When does the tail 1/r³ − 1/r⁵ outside a hard core first bind in four dimensions, ℓ = 0? Pointwise and averaged bounds

Take H = −∇² − g v(r) (ħ = 1, mass ½) in the continuum in four dimensions, with v(r) = 1/r³ − 1/r⁵ outside a hard core at r = 1, where the wavefunction vanishes. Bound states with ℓ = 0 appear at g = g₁, g₂, …. Write the radial function at zero energy as f/r², and bound g₁ by iterating from f₀ = 1. Compare the start 1 − 1/r⁴, and the case of ℓ = 1.

Bounds are rounded outwards (lower ones down, upper ones up), and Temple's parameter ρ is rounded down. Errors and gaps come from the printed numbers.

Let h = Gf be the bounded solution of −h″ + h′/r = v f with h(1) = 0. G has a positive kernel and eigenvalues 1/gⱼ, so g₁ lies between the extremes of f/Gf for any positive f (Collatz–Wielandt). Put fₙ₊₁ = Gfₙ.

v f₀ = 1/r³ − 1/r⁵
f₁ = 4/15 − 1/(3r) + 1/(15r³)
f₀/f₁ has its minimum 1/(4/15) = 15/4 = 3.75 at r = ∞, and diverges at r = 1. Indeed f₀ − (15/4)f₁ = z(5 − z²)/4 ≥ 0, with z = 1/r.
v f₁ = 4/(15r³) − 1/(3r⁴) − 4/(15r⁵) + 2/(5r⁶) − 1/(15r⁸)
f₂ = 161/3600 − 4/(45r) + 1/(24r²) + 4/(225r³) − 1/(60r⁴) + 1/(720r⁶)
f₁/f₂ has its minimum (4/15)/(161/3600) = 960/161 ≈ 5.9627 at r = ∞, and has its maximum, from the slopes, (2/15)/(19/1800) = 240/19 ≈ 12.632 at r = 1. Indeed f₁ − (960/161)f₂ = z(1 − z)(95 − 25z − 44z² + 4z³ + 4z⁴)/483 ≥ 0, with z = 1/r.
v f₂ = 161/(3600r³) − 4/(45r⁴) − 11/(3600r⁵) + 8/(75r⁶) − 7/(120r⁷) − 4/(225r⁸) + 13/(720r⁹) − 1/(720r¹¹)
f₃ = 19561/3118500 − 161/(10800r) + 1/(90r²) + 11/(54000r³) − 1/(225r⁴) + 1/(600r⁵) + 1/(2700r⁶) − 13/(45360r⁷) + 1/(71280r⁹)
f₂/f₃ has its minimum (161/3600)/(19561/3118500) = 557865/78244 ≈ 7.1298 at r = ∞, and has its maximum, from the slopes, (19/1800)/(131/111375) = 9405/1048 ≈ 8.9742 at r = 1. Then f₄ is found in the same way, but not written out.

G is symmetric, so aᵢ₊ⱼ = ∫₁^∞ v fᵢ fⱼ dr/r depends only on i + j, and each aₖ/aₖ₊₁ is a Rayleigh quotient above g₁.
a₀ = 1/3 − 1/5 = 2/15 ≈ 0.1333333
a₁ = 4/45 − 1/12 − 4/75 + 1/15 − 1/120 = 19/1800 ≈ 0.01055556, a₀/a₁ = 240/19 ≈ 12.63158
a₂ = 161/10800 − 1/45 − 11/18000 + 4/225 − 1/120 − 1/450 + 13/6480 − 1/7920 = 131/111375 ≈ 0.001176207, a₁/a₂ = 9405/1048 ≈ 8.974237
a₃ = 210929/1496880000 ≈ 0.0001409124, a₂/a₃ = 1760640/210929 ≈ 8.347074
a₄ ≈ 0.000017244584, a₃/a₄ ≈ 8.171402

Temple's inequality needs a number ρ ≤ g₂. Here Tr G = ∫₁^∞ r v (1 − 1/r²) dr/2 = 4/15 ≈ 0.26667, so g₁ ≤ a₁/a₂ ≤ 8.975 gives g₂ ≥ 1/(4/15 − 1/8.975) ≥ 6.44, which is no use, being below g₁. Likewise Tr G² = 11/600 ≈ 0.018333 gives g₂ ≥ 12.9. With ρ = 12.9, g₁ ≥ (ρaₖ₊₁ − aₖ)/(ρaₖ₊₂ − aₖ₊₁) if the numerator is positive, and k = 0 gives about 0.00283333/0.00461751. The row for fₙ gives the extremes of fₙ₋₁/fₙ, and then Temple's lower and Rayleigh's upper bound from the unrounded moments up to a₂ₙ, each pair with its relative gap.

iterate | least ratio | greatest | gap/g₁ | Temple | Rayleigh | gap/g₁
f₁ | 3.75 | none | open | 0.61 | 8.98 | 104%
f₂ | 5.96 | 12.64 | 83% | 7.86 | 8.172 | 3.9%
f₃ | 7.12 | 8.98 | 23% | 8.061 | 8.095 | 0.42%
f₄ | 7.68 | 8.35 | 8.3% | 8.0808 | 8.0852 | 0.054%

A validated node count gives 8.08368 < g₁ < 8.08369, and g₂ ≈ 22.13. Measured from the middle of that interval, the last step divided the least ratio's error by 2.4 and Rayleigh's by 7.5. Knowing g₂ ≥ 22.1 would raise Temple's bound at f₂ to 8.068, and cut its error from 2.8% to 0.19%.

Starting instead from f₀ = 1 − 1/r⁴:
v f₀ = 1/r³ − 1/r⁵ − 1/r⁷ + 1/r⁹
f₁ = 16/63 − 1/(3r) + 1/(15r³) + 1/(35r⁵) − 1/(63r⁷)
f₀/f₁ has its minimum 1/(16/63) = 63/16 = 3.9375 at r = ∞, and has its maximum, from the slopes, 4/(32/315) = 315/8 = 39.375 at r = 1. Indeed f₀ − (63/16)f₁ = z(1 − z)(105 + 105z + 84z² + 4z³ − 5z⁴ − 5z⁵)/80 ≥ 0, with z = 1/r.
v f₁ = 16/(63r³) − 1/(3r⁴) − 16/(63r⁵) + 2/(5r⁶) − 4/(105r⁸) − 2/(45r¹⁰) + 1/(63r¹²)
f₂ = 523/12600 − 16/(189r) + 1/(24r²) + 16/(945r³) − 1/(60r⁴) + 1/(1260r⁶) + 1/(1800r⁸) − 1/(7560r¹⁰)
f₁/f₂ has its minimum (16/63)/(523/12600) = 3200/523 ≈ 6.1185 at r = ∞, and has its maximum, from the slopes, (32/315)/(44/4725) = 120/11 ≈ 10.909 at r = 1. Indeed f₁ − (3200/523)f₂ = z(1 − z)(91255 − 34745z − 52996z² − 2596z³ + 11525z⁴ + 9125z⁵ + 1280z⁶ − 400z⁷ − 400z⁸)/494235 ≥ 0, with z = 1/r.
a₀ = 1/3 − 1/5 − 2/7 + 2/9 + 1/11 − 1/13 = 3776/45045 ≈ 0.08382728
a₁ = 2627/317520 ≈ 0.008273495, a₀/a₁ = 3806208/375661 ≈ 10.13203
a₂ ≈ 0.00095565775, a₁/a₂ ≈ 8.657382
So a₁/a₂ gives g₁ ≤ 8.66, an error of 7.1% instead of 11%, and f₁/f₂ lies between 6.11 and 10.91, a gap of 59% instead of 83%.

For ℓ = 1, the radial function is f/r³, −h″ + 3h′/r = v f with h(1) = 0, and aᵢ₊ⱼ = ∫₁^∞ v fᵢ fⱼ dr/r³. From f₀ = 1:
v f₀ = 1/r³ − 1/r⁵
f₁ = 16/105 − 1/(5r) + 1/(21r³)
f₀/f₁ has its minimum 1/(16/105) = 105/16 = 6.5625 at r = ∞, and diverges at r = 1. Indeed f₀ − (105/16)f₁ = z(21 − 5z²)/16 ≥ 0, with z = 1/r.
v f₁ = 16/(105r³) − 1/(5r⁴) − 16/(105r⁵) + 26/(105r⁶) − 1/(21r⁸)
f₂ = 2381/176400 − 16/(525r) + 1/(60r²) + 16/(2205r³) − 13/(1680r⁴) + 1/(1260r⁶)
f₁/f₂ has its minimum (16/105)/(2381/176400) = 26880/2381 ≈ 11.289 at r = ∞, and has its maximum, from the slopes, (2/35)/(23/14700) = 840/23 ≈ 36.522 at r = 1. Indeed f₁ − (26880/2381)f₂ = z(1 − z)(1029 − 315z − 560z² + 64z³ + 64z⁴)/7143 ≥ 0, with z = 1/r.
a₀ = 1/5 − 1/7 = 2/35 ≈ 0.05714286
a₁ = 16/525 − 1/30 − 16/735 + 13/420 − 1/210 = 23/14700 ≈ 0.001564626, a₀/a₁ = 840/23 ≈ 36.52174
a₂ = 11048/165540375 ≈ 0.00006673901, a₁/a₂ = 1036035/44192 ≈ 23.44395
a₃ ≈ 3.202357×10⁻⁶, a₂/a₃ = 37121280/1781201 ≈ 20.84059
a₄ ≈ 1.604729×10⁻⁷, a₃/a₄ ≈ 19.95575
Tr G³ = 8821/55180125 ≈ 0.00015986 and g₁ ≤ a₁/a₂ ≤ 23.45 allow ρ = 22.9. Temple's quotient at f₂ is about (6.59497×10⁻⁶)/(4.72472×10⁻⁷), so the moments give 13.9 ≤ g₁ ≤ 19.96, while f₁/f₂ lies between 11.2 and 36.6. These gaps are 31% and 132% of the node count's g₁ ≈ 19.30.